Glauber dynamics of the Ising model with mixed couplings in a field on the Shastry–Sutherland lattice

Every site of the Shastry–Sutherland lattice (each site has 4 axial bonds and 1 diagonal bond) has a spin + or −. A configuration's weight has a factor 5/6 per axial bond with equal spins, 2 per diagonal bond with equal spins and 5 per +. At rate 1 each site is redrawn given the rest. Bound the generator's least nonzero decay rate Δ, for all large periodic systems whose sides are multiples of 6 cells.

All bounds and ranges are rounded outwards (lower limits down, upper ones up). The percentage width comes from the printed bounds.

Dobrushin's bound. A one-site difference between two coupled copies heals at rate 1. It spreads to a neighbour no faster than its influence, the total variation by which it changes that neighbour's law. So Δ ≥ 1 − Σ influence. Throughout, outside neighbours are treated as independent, even if shared or adjacent, which only adds cases. A site's law, as one neighbour (the partner) changes, with one row for each value of its odds:
other neighbours | odds +:− without the partner | P(+) if the partner is +, − | influence (decimals rounded up)
axial bond:
axial +++, diagonal + | 625:108 | 3125/3773, 125/143 | 0.0459
axial +++, diagonal − | 625:432 | 3125/5717, 125/197 | 0.0880
axial ++−, diagonal + | 25:3 | 125/143, 10/11 | 5/143
axial ++−, diagonal − | 25:12 | 125/197, 5/7 | 110/1379
axial +−−, diagonal + | 12:1 | 10/11, 72/77 | 2/77
axial +−−, diagonal − | 3:1 | 5/7, 18/23 | 11/161
axial −−−, diagonal + | 432:25 | 72/77, 2592/2717 | 360/19019
axial −−−, diagonal − | 108:25 | 18/23, 648/773 | 990/17779
diagonal bond:
axial ++++ | 3125:1296 | 3125/3773, 3125/5717 | 0.2817
axial +++− | 125:36 | 125/143, 125/197 | 0.2397
axial ++−− | 5:1 | 10/11, 5/7 | 15/77
axial +−−− | 36:5 | 72/77, 18/23 | 270/1771
axial −−−− | 1296:125 | 2592/2717, 648/773 | 0.1158
With the largest influences rounded up, 1 − (4·0.088 + 1·0.2817) gives Δ ≥ 0.3663.

Pairs. Minus the generator is a sum H of projectors hₓ = 1 − (conditional average over site x), which commute unless adjacent, so H² ≥ H + Σ{h,h′} over bonds. Also {h,h′} ≥ −c(h + h′), with c the two sites' maximal correlation given the rest. The largest distinct values:
bond | their odds without each other | joint weights | c²
axial | 625:432, 625:432 | [[390625,324000], [324000,186624]] | 0.00773
diagonal | 3125:1296, 3125:1296 | [[9765625,2025000], [2025000,1679616]] | 0.0793
So the largest c on each bond equals the largest influence, and this gains nothing on Dobrushin.

The coefficient of h may depend on the other sites, which h leaves alone. An exact check shows {h,h′} + ah + a′h′ ≥ 0 with these a, listed by the site's odds without its partner, for partner +, −:
axial bond: 625:108 → 0.04, 0.1; 625:432 → 0.06, 0.14; 25:3 → 0.04, 0.08; 25:12 → 0.06, 0.15; 432:25 → 0.02, 0.05; 108:25 → 0.05, 0.14; 12:1 → 0.03, 0.07; 3:1 → 0.05, 0.15
diagonal bond: 3125:1296 → 0.32, 0.25; 125:36 → 0.28, 0.17; 1296:125 → 0.27, −0.07; 5:1 → 0.26, 0.09; 36:5 → 0.26, 0.01
Over its bonds, a site's a add up, for example, to 4·0.04 + 0.32 = 0.48 amid axial ++++, diagonal +; 0.1 + 3·0.04 + 0.28 = 0.5 amid axial +++−, diagonal +; 2·0.08 + 2·0.03 + 0.26 = 0.48 amid axial ++−−, diagonal +; 4·0.06 + 0.25 = 0.49 amid axial ++++, diagonal −; 0.14 + 3·0.06 + 0.17 = 0.49 amid axial +++−, diagonal −; 2·0.15 + 2·0.05 + 0.09 = 0.49 amid axial ++−−, diagonal −; 0.02 + 3·0.07 + 0.26 = 0.49 amid axial +−−−, diagonal +; 0.05 + 3·0.15 + 0.01 = 0.51 amid axial +−−−, diagonal −. The largest possible sum is 0.51, so Δ ≥ 0.49.

Clusters. A semidefinite program shares the products in H² among the bonds and the connected sets of k sites, so that each set's Σb{h,h′} + Σah is ≥ 0 for every boundary. Then Δ ≥ 1 − Σa, summed over the sets that contain a site.
k | shapes | boundary cases | Δ ≥ (each a constant) | Δ ≥ (each a depends on the neighbours) | unknowns in the latter | seconds
2 | 2 | 51 | 0.3667 | 0.537 | 26 | 0.03
3 | 3 | 487 | 0.461 | 0.550 | 143 | 0.7
Without the positive products of non-neighbours, k = 3 gives 0.549.

Upper bound. Δ ≤ ⟨H²⟩/⟨H⟩ for any test function. Take Σεₓuₓ, with u = 1, −1 on +, − and ε changing sign across axial bonds only. With dₓ = hₓuₓ, the ratio is 1 + 2Σ_bonds Re(ε*ε′)⟨dd′⟩/Σ_sites |ε|²⟨d²⟩. Each average lies between its extremes over all boundary conditions of a surrounding patch:
patch | ⟨d²⟩ | ⟨dd′⟩ axial | ⟨dd′⟩ diagonal | Δ ≤
9 sites (0.01 s) | 0.459 to 0.614 | 0.0192 to 0.0299 | −0.168 to −0.113 | 0.691
14 sites (0.03 s) | 0.527 to 0.599 | 0.022 to 0.0286 | −0.16 to −0.115 | 0.662
20 sites (0.4 s) | 0.554 to 0.58 | 0.0239 to 0.0273 | −0.148 to −0.138 | 0.598
Per cell, the last is 1 + (−16·0.0239 − 4·0.138)/(4·0.58). So 0.550 ≤ Δ ≤ 0.598, a width of 8.0% of the upper bound.